Ising model on the tetragonal hyperhoneycomb net, with J₁, J₁′, J₂, J₂″ and h

The infinite tetragonal hyperhoneycomb net has sites (0,1,−1), (0,0,0), (0,0,2), (1,0,3), repeated with periods (2,0,0), (0,2,0) and (1,1,6), with metric R² = 3x² + 3y² + z². Each site has a spin σ = ±1, and H = Σ J σᵢσⱼ − Σ h σᵢ, counting each pair once, with couplings labelled by symmetry class.

class | R² | example | pairs per site
1 | 4 | (0,1,−1) to (0,0,0), Δz = ±1 | 1
1′ | 4 | (0,0,0) to (0,0,2), Δz = ±2 | 1/2
2 | 12 | (0,0,0) to (1,0,3), Δz = ±3 | 2
2″ | 12 | (0,0,0) to (2,0,0) | 1

Bound the ground-state energy per site, E₀, for (J₁, J₁′, J₂, J₂″, h) = (6, 6, 1, 1, 9), (5, 2, 1, 1, 5), (3, 3, 1, 1, 10) and (12, 5, 6, 6, 35).

With spatial averages M = ⟨σ⟩ and C = ⟨σᵢσⱼ⟩, the energy per site is E = J₁C₁ + (1/2)J₁′C₁′ + 2J₂C₂ + J₂″C₂″ − hM. An inequality that holds in every state of a small cluster can be averaged over all the cluster's symmetry images. That makes it a linear constraint on these moments in any configuration, periodic or not. Below, a, b, c, … are the values on a cluster's sites, in order, and brackets give the classes of their pairs. Each step adds a constraint that the last optimum violates, and minimizes E again. The steps were picked from a wider search, with the final certificate known.

For (6, 6, 1, 1, 9), E = −9M + 6C₁ + 3C₁′ + 2C₂ + C₂″. Term by term, E ≥ −21 at the moments (M, C₁, C₁′, C₂, C₂″) = (1, −1, −1, −1, −1).
On the pair a (0,1,−1), b (0,0,0) [in class 1], L₁ = ⟨(1−a)(1−b)⟩ = 1 − 2M + C₁ ≥ 0. It was −2 at the last optimum; now linear programming gives E ≥ −12 at (0, −1, −1, −1, −1).
On the triangle a (0,1,−1), b (0,0,0), c (0,0,2) [ab in class 1; bc in 1′; ac in 2], ⟨(a+b+c)²⟩ = 3 + 2C₁ + 2C₁′ + 2C₂ ≥ 1, as the sum is odd, so L₂ = 1 + C₁ + C₁′ + C₂ ≥ 0. It was −2; now E ≥ −9 at (1, 1, −1, −1, −1).
On (0,0,0), (2,0,0) [in class 2″], L₃ = ⟨(1−a)(1−b)⟩ = 1 − 2M + C₂″ ≥ 0. It was −2; now E ≥ −8 at (0, −1, −1, 1, −1).
On (0,0,0), (2,0,0), (1,0,3) [ac, bc in 2; ab in 2″], (a+b−c)² ≥ 1 gives L₄ = 1 − 2C₂ + C₂″ ≥ 0. It was −2; now E ≥ −23/3 at (1/3, −1/3, −1, 1/3, −1/3).
On (0,0,0), (0,0,2) [in class 1′], L₅ = ⟨(1−a)(1−b)⟩ = 1 − 2M + C₁′ ≥ 0. It was −2/3; now E ≥ −37/5 at (1/5, −3/5, −3/5, 1/5, −3/5).
The certificate is E + 37/5 = (17/5)L₁ + (13/5)L₂ + (7/10)L₃ + (3/10)L₄ + (2/5)L₅, in which no term is negative. From above, a search of periodic cells suggests σ = −1 only where 4x + 2y + 5z ≡ 0, 1, 2, 5, 7, 14, 16, 19 mod 20 (20-site cell). Per cell 16 of 20, 8 of 10, 16 of 40 and 16 of 20 pairs are antiparallel, which matches the optimum, so E₀ = −37/5.
Relative to the ordering energy (a uniformly random configuration’s energy minus this one’s), 37/5, the gap went 184%, 62%, 22%, 8.1%, 3.6%, 0, and dropping one constraint reopens it to 76% (L₁), 62% (L₂), 4.7% (L₃), 8.1% (L₄) or 3.6% (L₅). For general couplings the multipliers are (3J₁ − J₁′ − 2J₂ − 2J₂″ + h)/5 on L₁, (2J₁ + J₁′ + 2J₂ + 2J₂″ − h)/5 on L₂, (8J₂ + 8J₂″ + h − 2J₁ − J₁′)/10 on L₃, (2J₁ + J₁′ − 8J₂ + 2J₂″ − h)/10 on L₄ and (3J₁′ + 2h − 4J₁ − 4J₂ − 4J₂″)/10 on L₅. Varying h alone, the proof holds for 7 ≤ h ≤ 12. Below 7 the structure is beaten by σ = −1 only at (2,1,−1), (0,0,0), (0,2,0), (0,0,2), (2,0,2), (1,2,3), (3,2,3), (3,0,5), with periods (1,1,6), (4,0,0), (0,4,0) (16-site cell), with moments (0, −1, 0, 0, −1).

For (5, 2, 1, 1, 5), E = −5M + 5C₁ + C₁′ + 2C₂ + C₂″. With L₁ to L₅, E ≥ −7 at (0, −1, 1, −1, −1).
On the sites of L₄, (a+b+c)² ≥ 1 gives L₆ = 1 + 2C₂ + C₂″ ≥ 0. It was −2; now E ≥ −6 at (0, −1, 0, 0, −1).
The certificate is E + 6 = (5/2)L₁ + L₂ + (1/2)L₆ + (3/2)(1 + C₁) + (1/2)(1 + C₂″). Take σ = −1 only at (2,1,−1), (0,0,0), (0,2,0), (0,0,2), (2,0,2), (1,2,3), (3,2,3), (3,0,5), with periods (1,1,6), (4,0,0), (0,4,0) (16-site cell). Per cell 16 of 16, 4 of 8, 16 of 32 and 16 of 16 pairs are antiparallel, which matches the optimum, so E₀ = −6.
Relative to the ordering energy, 6, the gap went 17%, 0, and dropping one constraint reopens it to 67% (L₁), 17% (L₂) or 17% (L₆). As C₁′ = L₂ − (1/2)L₆ − (1 + C₁) + (1/2)(1 + C₂″), any configuration within ε of E₀ has −ε ≤ C₁′ ≤ ε.

For (3, 3, 1, 1, 10), E = −10M + 3C₁ + (3/2)C₁′ + 2C₂ + C₂″. With L₁ to L₆, E ≥ −13/2 at (1, 1, 1, −1, 1).
On (0,0,0), (1,0,3) [in class 2], L₇ = ⟨(1−a)(1−b)⟩ = 1 − 2M + C₂ ≥ 0. It was −2; now E ≥ −35/6 at (1/3, −1/3, −1/3, −1/3, −1/3).
On a (0,1,−1), b (−2,0,0), c (0,0,0), d (2,0,0), e (−2,2,0), f (0,2,0), g (2,2,0), k (0,0,2), l (0,2,2), m (−1,0,3), o (1,0,3), p (−1,2,3), r (1,2,3), add these lines, whose means follow the arrows:
  −2(b + d + e + g) − 4a − 6(c + f) − 7(m + o + p + r) − 8(k + l) → −68M
  4(km + ko + lp + lr) + 2(ac + af) → 20C₁
  6(ck + fl) → 12C₁′
  4(cm + co + fp + fr) + 2(ak + al) + bm + do + ep + gr → 24C₂
  2(mp + or) + bc + cd + ef + fg → 8C₂″
  2(mo + pr) − 4cf → 0, in a further class 2′, with R² = 12
  bk + dk + el + gl − 2(cl + fk) → 0, in a further class 3, with R² = 16
  bp + dr + em + go − (cp + cr + fm + fo) → 0, in a further class 5, with R² = 24
Over 2¹³ states the least sum is −36, so L₈ = 9 − 17M + 5C₁ + 3C₁′ + 6C₂ + 2C₂″ ≥ 0. It was −2; now E ≥ −31/6 at (7/15, −1/15, −1/15, −1/15, −1/15).
The certificate is E + 31/6 = (4/3)L₁ + (1/3)L₃ + (1/2)L₅ + (1/3)L₈. Take σ = −1 only at (3,1,−6), (1,3,−6), (1,1,−4), (3,3,−4), (2,1,−1), (2,3,−1), (0,0,0), (0,2,0), (1,0,3), (3,2,3), (3,0,5), (1,2,5), (1,1,8), (3,1,8), (0,3,9), (2,3,9), with periods (4,0,0), (0,4,0), (1,1,18) (48-site cell). Per cell 32 of 48, 16 of 24, 48 of 96 and 32 of 48 pairs are antiparallel, and the moments are (1/3, −1/3, −1/3, 0, −1/3), so E₀ = −31/6.
Relative to the ordering energy, 31/6, the gap went 26%, 13%, 0, and dropping one constraint reopens it to 42% (L₁), 5.4% (L₃), 15% (L₅) or 13% (L₈). The simpler choice of σ = −1 only where 3x − 3y + 2z ≡ 1, 3 mod 12 (8-site cell) has moments (1/2, 0, 0, 0, 0), so the certificate's nonzero term is L₈ = 1/2, and it lies (1/3)·(1/2) = 1/6 above the lower bound.

For (12, 5, 6, 6, 35), E = −35M + 12C₁ + (5/2)C₁′ + 12C₂ + 6C₂″. With L₁ to L₈, E ≥ −125/6 at (1/3, −1/3, 1/3, −1/3, −1/3).
On a (1,1,−4), b (0,1,−3), c (2,1,−3), d (0,1,−1), e (2,1,−1), f (0,0,0), g (2,0,0), k (0,2,0), l (2,2,0), m (1,0,3), o (1,2,3), add:
  −(m + o) − 2(a + b + c + d + e + f + g + k + l) → −20M
  ab + ac + df + dk + eg + el → 6C₁
  bd + ce → 2C₁′
  ad + ae + bf + bk + cg + cl + fm + gm + ko + lo → 10C₂
  fg + kl + mo → 3C₂″
Over 2¹¹ states the least sum is −11, so L₉ = 11 − 20M + 6C₁ + 2C₁′ + 10C₂ + 3C₂″ ≥ 0. It was −4/3; now E ≥ −279/14 at (1/7, −5/7, −1/7, −1/7, −5/7).
On a cluster of 12 sites, optimized weights (not listed), checked on all 2¹² states, give L₁₀ = 64 − 108M + 35C₁ + 11C₁′ + 42C₂ + 28C₂″ ≥ 0. It was −4; now E ≥ −821/42 at (5/21, −11/21, 3/7, −5/21, −11/21).
The certificate is E + 821/42 = (181/42)L₁ + (11/14)L₃ + (31/84)L₆ + (61/84)L₉ + (2/21)L₁₀. Take σ = −1 only at (2,1,−1), (0,0,0), (0,0,2), (1,2,3), (3,2,3), (3,0,5), with periods (1,1,6), (4,0,0), (0,4,0) (16-site cell). Per cell 12 of 16, 2 of 8, 20 of 32 and 12 of 16 pairs are antiparallel, and the moments are (1/4, −1/2, 1/2, −1/4, −1/2), so −821/42 ≤ E₀ ≤ −39/2. The gap, (2/21)·(1/2) = 1/21, comes from L₁₀ = 1/2. The search did not close it.
Relative to the ordering energy, 39/2, the gap went 6.8%, 2.2%, 0.24%, and dropping one constraint widens it to 22% (L₁), 1.7% (L₃), 0.93% (L₆), 4.2% (L₉) or 2.2% (L₁₀). The simpler choice of σ = −1 only where x − y ≡ 0 mod 3 (12-site cell) has moments (1/3, −1/3, 1, −1/3, −1/3), so the certificate's nonzero term is L₁₀ = 4, and it lies (2/21)·4 = 8/21 above the lower bound.

The searches whose results were kept took 2 s.